Bound states of a waveguide junction with three leads

· · · · A · B · · · ·
← C D E F G H I · ↑ ·
· J · · · K · L M N ·
· O · · · P · Q · R →

A to R are unit squares. Each arrow continues its row or column to infinity. With hard walls, bound the eigenvalues λₙ of −∇² below the continuum.

Bounds are rounded outwards (lower ones down, upper ones up). Gaps and binding energies come from the printed numbers.

The leads are 1 wide, so the continuum's edge is π² = 9.869604. Hersch's method gives each shared border its own number p, and adds p∫ψ² over that border to the energy on one side and −p∫ψ² on the other, which changes nothing in total. Each piece then separates into intervals with these Robin coefficients at their ends (∞ at walls), and λ₁ is at least the lowest piece's level. The table gives each interval's two coefficients and its ground state, with rounded constants and coordinates measured within the piece, and adds up the exact levels, each rounded down.

piece | x ends: ground state | y ends: ground state | level ≥
A | (∞, ∞): sin(πx) | (−2.1, ∞): sinh(2.03(1−y)) | 9.86 − 4.12 = 5.74
B | (∞, ∞): sin(πx) | (−2.1, ∞): sinh(2.03(1−y)) | 9.86 − 4.12 = 5.74
C | (2.07, −0.5): sin(0.590x + 0.28) | (2, ∞): sin(2.29(1−y)) | 0.34 + 5.23 = 5.57
D | (0.5, −2): cosh(2.04x + 0.25) | (∞, ∞): sin(πy) | −4.17 + 9.86 = 5.69
E | (2, −2): exp(2x) | (∞, ∞): sin(πy) | −4.00 + 9.86 = 5.86
F | (2, −0.5): sin(0.575x + 0.28) | (∞, 2.1): sin(2.31y) | 0.33 + 5.33 = 5.66
G | (0.5, −0.1): cos(0.555x − 0.73) | (2, ∞): sin(2.29(1−y)) | 0.30 + 5.23 = 5.53
H | (0.1, 0.1): cos(0.444x − 0.22) | (∞, 2.1): sin(2.31y) | 0.19 + 5.33 = 5.52
I | (−0.1, ∞): sin(1.50(1−x)) | (0.5, ∞): sin(1.84(1−y)) | 2.26 + 3.37 = 5.63
J | (∞, ∞): sin(πx) | (2.1, −2): sinh(2.00y + 1.8) | 9.86 − 4.00 = 5.86
K | (∞, ∞): sin(πx) | (2.1, −2): sinh(2.00y + 1.8) | 9.86 − 4.00 = 5.86
L | (∞, 1.9): sin(2.27x) | (2.1, −0.5): sin(0.596y + 0.28) | 5.14 + 0.35 = 5.49
M | (−1.9, −0.5): cosh(2.02(1−x) − 0.25) | (∞, ∞): sin(πy) | −4.07 + 9.86 = 5.79
N | (0.5, ∞): sin(1.84(1−x)) | (0.9, 2.07): cos(1.49y − 0.54) | 3.37 + 2.22 = 5.59
O | (∞, ∞): sin(πx) | (∞, −2.1): sinh(2.03y) | 9.86 − 4.12 = 5.74
P | (∞, ∞): sin(πx) | (∞, −2.1): sinh(2.03y) | 9.86 − 4.12 = 5.74
Q | (∞, ∞): sin(πx) | (∞, −2.1): sinh(2.03y) | 9.86 − 4.12 = 5.74
R | (∞, 2.07): sin(2.30x) | (∞, −0.9): sin(0.542y) | 5.30 + 0.29 = 5.59

The leads at C, N and R, with p = −2.07, have π² − 2.07² ≥ 5.58. So λ₁ ≥ 5.49.

Cutting off a lead 1.5 widths down with a Robin wall of coefficient κ leaves a tail that costs at least its threshold minus κ². So λₙ is at least the smaller of that and the cut region's n-th level, which finite elements bound by Lehmann–Goerisch. The same functions, with tails that decay at the rate κ, give upper bounds. Binding is the edge minus the upper bound.

n | κ | lower | upper | binding/edge | gap/binding
1 | 1.733 | 6.86348 | 6.86361 | 30.5% | 0.0043%
2 | 1.566 | 7.41492 | 7.41508 | 24.9% | 0.0065%
3 | 1.425 | 7.83816 | 7.83835 | 20.6% | 0.0094%
4 | 1.385 | 7.94929 | 7.94947 | 19.5% | 0.0094%
5 | 1.15 | 8.54606 | 8.54636 | 13.4% | 0.023%
6 | 0.08964 | 9.86106 | 9.86153 | 0.082% | 5.8%

Neumann cuts at the arrows' tails leave level 7 at or above 9.975, so exactly six levels lie below the edge. The maps give the trial probabilities in percent (uncertified), with the sign of ψ, or ± where both signs matter.

n = 1, with under 1% in the leads:
 ·  ·  ·  2  ·  4  ·  ·  ·
<1 <1  1 14 31 26  8  ·  ·
<1  ·  ·  ·  6  ·  6  1  1
<1  ·  ·  · <1  · <1  · <1

n = 2, with 5% in the leads:
  ·   ·   ·  −1   ·  <1   ·   ·   ·
 <1  <1  −1  −8  −6  ±1  +6   ·   ·
 <1   ·   ·   ·  −1   · +21 +15 +25
 <1   ·   ·   ·  <1   ·  +2   ·  +8

n = 3, with 7% in the leads:
  ·   ·   ·  +2   ·  −1   ·   ·   ·
 +3  +1  +2 +12  +3  −8 −10   ·   ·
 +1   ·   ·   ·  +1   ·  −9  ±4 +25
 <1   ·   ·   ·  <1   ·  −1   · +10

n = 4, with 11% in the leads:
  ·   ·   ·  <1   ·  <1   ·   ·   ·
+57 +10  <1  <1  −1  <1  +1   ·   ·
+16   ·   ·   ·  <1   ·  +1  <1  −1
 +1   ·   ·   ·  <1   ·  <1   ·  −1

n = 5, with 2% in the leads:
  ·   ·   ·  +5   ·  −5   ·   ·   ·
 <1  <1  +5 +20  ±4 −19  ±2   ·   ·
 <1   ·   ·   ·  <1   · +23  +5  −3
 <1   ·   ·   ·  <1   ·  +4   ·  −3

n = 6, with 47% in the leads:
  ·   ·   ·  −2   ·  −1   ·   ·   ·
 <1  −1  −5  −5 +10  −5  −4   ·   ·
 <1   ·   ·   ·  +9   ·  +2  +2  ±1
 <1   ·   ·   ·  +1   ·  +1   ·  −4